19 + 2 unequal charges on the sphere S² with the Gaussian core exp(−3r²)

21 classical particles lie on the unit sphere in ℝ³: 19 of kind A with charge q = 1 and 2 of kind B with charge q = 2. A pair at chord distance r has the energy qq′ times exp(−3r²). Enclose the lowest total energy E₀.

Bounds are rounded outwards (lower ones down, upper ones up). Unless stated otherwise, gaps come from the printed bounds, and shares of the gap are rounded so that they add up.

With t = x·y = 1 − r²/2, two unit charges have f(t) = exp(6t − 6). The zonal polynomials of S² are P₁ = t, P₂ = (3t² − 1)/2, P₃ = (5t³ − 3t)/2, P₄ = (35t⁴ − 30t² + 3)/8, … By the addition theorem, Σ_ij z_i z_j P_k(t_ij) ≥ 0 for any weights z.

First take z = q. Then any h = Σ c_k P_k ≤ f with c₁, c₂, … ≥ 0 gives E₀ ≥ [529c₀ − 27h(1)]/2, as Σq = 23 and Σq² = 27. That is the Delsarte–Yudin problem for M = 529/27 ≈ 19.593 equal particles. If their low multipoles vanished, a particle's partners would have Σ t^j = M⟨t^j⟩ − 1, with the uniform average ⟨t^j⟩, that is −1, 5.5309, −1, 2.9185, −1, 1.7989, … The best h of degree m touches f at the nodes t of their Gauss or Radau rule, with weights w, and proves 13.5 Σ w f. The table uses the unrounded t and w.
m | t (w) | f(t) | lower bound
1 | −0.054 (18.59) | 0.001795 | 0.45
2 | −1 (4.6), 0.258 (13.99) | 6.144×10⁻⁶, 0.01162 | 2.19
3 | −0.607 (9.12), 0.479 (9.47) | 6.495×10⁻⁵, 0.04382 | 5.61
4 | −1 (1.99), −0.349 (9.24), 0.573 (7.36) | 6.144×10⁻⁶, 0.0003049, 0.07700 | 7.69
5 | −0.802 (4.79), −0.112 (7.89), 0.631 (5.91) | 2.015×10⁻⁵, 0.001266, 0.1091 | 8.837
6 | −1 (0.96), −0.661 (5.26), −0.011 (6.97), 0.649 (5.41) | 6.144×10⁻⁶, 4.699×10⁻⁵, 0.002324, 0.1215 | 9.090

A single h touches f at the same t for all pairs, whatever their charges. Instead give pairs of the kinds a and b their own h_ab = c_ab + Σ G_k[a, b] P_k ≤ f. If the matrices G_k are positive semidefinite, each multipole term T_k = ½ Σ_ij q_i q_j G_k[a_i, a_j] P_k(t_ij) is nonnegative, and E is a constant plus Σ_pairs qq′(f − h_ab) + Σ T_k. A certificate of degree 4, checked in interval arithmetic, is
h_AA = 0.0561 + 0.1502 P₁ + 0.1614 P₂ + 0.1165 P₃ + 0.0492 P₄
h_AB = 0.0501 + 0.126 P₁ + 0.1311 P₂ + 0.0867 P₃ + 0.0315 P₄
h_BB = 0.0432 + 0.1057 P₁ + 0.1065 P₂ + 0.0646 P₃ + 0.0202 P₄
The G_k pass an exact positivity test, with determinants 1.4×10⁻⁷, 1.9×10⁻⁶, 9.0×10⁻⁶, 1.6×10⁻⁶. The constant is qq′c_ab for each pair, less ½q² Σ_k G_k[a, a] for each particle:
E₀ ≥ 171 × 0.0561 + 76 × 0.0501 + 4 × 0.0432 − 9.5 × 0.4773 − 4 × 0.297 = 7.85115.

Semidefinite programs give the best certificates. The middle columns are the dual optimum's nearest shell with at least 0.05 partners, as t (partners), and are uncertified.
degree | A around A | A around B | B around B | lower bound | seconds
1 | −0.042 (18) | −0.076 (19) | −0.111 (1) | 0.45 | 0.07
2 | 0.274 (13.6) | 0.226 (13.94) | 0.177 (1) | 2.22 | 0.1
4 | 0.6 (7.16) | 0.512 (7.02) | 0.436 (1) | 7.86 | 0.2
6 | 0.692 (4.93) | 0.549 (5.95) | 0.468 (1) | 9.378 | 0.2
8 | 0.694 (4.82) | 0.577 (5.28) | 0.492 (1) | 9.4496 | 0.3
13 | 0.696 (4.74) | 0.576 (5.3) | 0.491 (1) | 9.4576 | 0.4
22 | 0.696 (4.74) | 0.576 (5.3) | 0.491 (1) | 9.4578 | 0.7

The best of 800 numerical descents (point group Cs) has its nearest pairs in these ranges (up to four in a row).
pairs | t (partners) | energy of all such pairs
A around A | 0.74 to 0.62 (4.32), 0.55 to 0.54 (0.53), 0.38 to 0.34 (0.53), 0.25 to −0.3 (6.74) | 7.5963
A around B | 0.61 to 0.56 (5), 0.04 (1), −0.03 to −0.11 (5.5), −0.39 to −0.44 (1.5) | 1.7274
B around B | 0.5 (1) | 0.1945
So 9.4578 ≤ E₀ ≤ 9.5182. Relative to the upper bound, the gap is 4.5% with a single h of degree 6, and with matrices 95% at degree 1, 77% at 2, 17% at 4, 1.5% at 6, 0.72% at 8, 0.64% at 13 and 0.63% at 22.

From unrounded values, the last gap comes from f − h on AA pairs (24%), f − h on AB pairs (22%), T₇ (13%), T₁₀ (9%) and other terms, each no larger (32% in all). In the degree-22 certificate, the top eigenvectors of G₁, G₂, …, times the charges, weight a B 1.65, 1.57, 1.44, 1.2, 0.81, 0.14, −1.1 times as much as an A, against the charge ratio 2.